Power iteration with two-sided bounds for atoms coupled to cavities on a wheel with seven spokes

The bonds ⟨ij⟩ are 1–2, 1–7, 1–8, 2–3, 2–8, 3–4, 3–8, 4–5, 4–8, 5–6, 5–8, 6–7, 6–8, 7–8. N bosonic excitations hop by −Σ t(bᵢ†bⱼ + bⱼ†bᵢ). On sites 1, 2, 3, 4, 5, 6 and 7 a two-level atom holds at most one, at energy δ, and elsewhere a cavity holds any number, at energy 0. Enclose the lowest eigenvalue E₀ for
  (a) N = 2; t = 1; δ = 2
  (b) N = 2; t = 1; δ = −3
  (c) N = 2; t = 3 on 1–2, 1–7, 2–3, 3–4, 4–5, 5–6, 6–7 and 1 elsewhere; δ = −8
  (d) N = 2; t = 3; δ = 4

Bounds are rounded outwards (lower ones down, upper ones up). Percentages come from the rounded numbers as printed.

(a) Use the symmetric wavefunction ψ of the N positions, labelled by the sites' occupations. A hop from a site with n bosons then carries a factor n. No off-diagonal element is positive, so by Perron–Frobenius some ground state is nonnegative and has every symmetry. Up to the site permutations (1 2 3 4 5 6 7) and (1 2)(3 7)(4 6), the amplitudes (with their weights) are ψ₁ on 11000000 (14), ψ₂ on 10100000 (14), ψ₃ on 10010000 (14), ψ₄ on 10000001 (14), ψ₅ on 00000002 (1). The weight w counts the configurations that share an amplitude, times N!/Π nᵢ!. H is symmetric for the squared norm Σ wψ², and ⟨H⟩ = Σ wψ(Hψ)/Σ wψ². On the amplitudes, H acts as
  (Hψ)₁ = 4ψ₁ − 2ψ₂ − 2ψ₄
  (Hψ)₂ = −2ψ₁ + 4ψ₂ − 2ψ₃ − 2ψ₄
  (Hψ)₃ = −2ψ₂ + 2ψ₃ − 2ψ₄
  (Hψ)₄ = −2ψ₁ − 2ψ₂ − 2ψ₃ − ψ₅
  (Hψ)₅ = −14ψ₄

For any positive ψ, E₀ lies between the least and the greatest ratio Hψ/ψ (Collatz–Wielandt), taken entry by entry. A well-chosen constant minus H amplifies the ground state. Apply 3 − H repeatedly, removing common factors. Each row gives valid bounds, rounded outwards, with the first entry that sets each, and the best are kept:
ψ | Hψ | least ratio | greatest ratio
(1, 1, 1, 1, 1) | (0, −2, −2, −7, −14) | −14.0000 (ψ₅) | 0.0000 (ψ₁)
(3, 5, 5, 10, 17) | (−18, −16, −20, −43, −140) | −8.2353 (ψ₅) | −3.2000 (ψ₂)
(27, 31, 35, 73, 191) | (−100, −146, −138, −377, −1022) | −5.3508 (ψ₅) | −3.7037 (ψ₁)
The last ψ has ⟨H⟩ = (−37800 − 63364 − 67620 − 385294 − 195202)/(10206 + 13454 + 17150 + 74606 + 36481) ≤ −4.9328.

Hence −5.3508 ≤ E₀ ≤ −4.9328, a gap of 8.5% of the trial energy's depth below the best unsymmetrized configuration (at 0). Numerically (uncertified) E₀ ≈ −4.9770, so the lower bound has 89% of the slack.

(b) Now
  (Hψ)₁ = −6ψ₁ − 2ψ₂ − 2ψ₄
  (Hψ)₂ = −2ψ₁ − 6ψ₂ − 2ψ₃ − 2ψ₄
  (Hψ)₃ = −2ψ₂ − 8ψ₃ − 2ψ₄
  (Hψ)₄ = −2ψ₁ − 2ψ₂ − 2ψ₃ − 5ψ₄ − ψ₅
  (Hψ)₅ = −14ψ₄

Apply −4 − H repeatedly:
ψ | Hψ | least ratio | greatest ratio
(1, 1, 1, 1, 1) | (−10, −12, −12, −12, −14) | −14.0000 (ψ₅) | −10.0000 (ψ₁)
(3, 4, 4, 4, 5) | (−34, −46, −48, −47, −56) | −12.0000 (ψ₃) | −11.2000 (ψ₅)
(22, 30, 32, 31, 36) | (−254, −350, −378, −359, −434) | −12.0556 (ψ₅) | −11.5454 (ψ₁)
(166, 230, 250, 235, 290) | (−1926, −2682, −2930, −2757, −3290) | −11.7320 (ψ₄) | −11.3448 (ψ₅)
The last ψ has ⟨H⟩ = −33391694/2858634 ≤ −11.6809.

Hence −11.7320 ≤ E₀ ≤ −11.6809, a gap of 0.90% of the trial energy's depth below the best unsymmetrized configuration (at −6). Numerically E₀ ≈ −11.6816, so the lower bound has 99% of the slack.

(c) Now
  (Hψ)₁ = −16ψ₁ − 6ψ₂ − 2ψ₄
  (Hψ)₂ = −6ψ₁ − 16ψ₂ − 6ψ₃ − 2ψ₄
  (Hψ)₃ = −6ψ₂ − 22ψ₃ − 2ψ₄
  (Hψ)₄ = −2ψ₁ − 2ψ₂ − 2ψ₃ − 14ψ₄ − ψ₅
  (Hψ)₅ = −14ψ₄

Apply −7 − H repeatedly:
ψ | Hψ | least ratio | greatest ratio
(1, 1, 1, 1, 1) | (−24, −30, −30, −21, −14) | −30.0000 (ψ₂) | −14.0000 (ψ₅)
(17, 23, 23, 14, 7) | (−438, −636, −672, −329, −196) | −29.2174 (ψ₃) | −23.5000 (ψ₄)
(319, 475, 511, 231, 147) | (−8416, −13042, −14554, −5991, −3234) | −28.4815 (ψ₃) | −22.0000 (ψ₅)
The last ψ has ⟨H⟩ = −248284764/9007761 ≤ −27.5634.

Hence −28.4815 ≤ E₀ ≤ −27.5634, a gap of 7.9% of the trial energy's depth below the best unsymmetrized configuration (at −16). Numerically E₀ ≈ −27.6528, so the lower bound has 90% of the slack.

(d) Now
  (Hψ)₁ = 8ψ₁ − 6ψ₂ − 6ψ₄
  (Hψ)₂ = −6ψ₁ + 8ψ₂ − 6ψ₃ − 6ψ₄
  (Hψ)₃ = −6ψ₂ + 2ψ₃ − 6ψ₄
  (Hψ)₄ = −6ψ₁ − 6ψ₂ − 6ψ₃ − 2ψ₄ − 3ψ₅
  (Hψ)₅ = −42ψ₄

Apply 6 − H repeatedly:
ψ | Hψ | least ratio | greatest ratio
(1, 1, 1, 1, 1) | (−4, −10, −10, −23, −42) | −42.0000 (ψ₅) | −4.0000 (ψ₁)
(10, 16, 16, 29, 48) | (−190, −202, −238, −454, −1218) | −25.3750 (ψ₅) | −12.6250 (ψ₂)
(125, 149, 167, 314, 753) | (−1778, −2444, −2444, −5533, −13188) | −17.6211 (ψ₄) | −14.2240 (ψ₁)
The last ψ has ⟨H⟩ = −48177388/2867363 ≤ −16.8019.

Hence −17.6211 ≤ E₀ ≤ −16.8019, a gap of 4.9% of the trial energy's depth below the best unsymmetrized configuration (at 0). Numerically E₀ ≈ −16.8813, so the lower bound has 90% of the slack.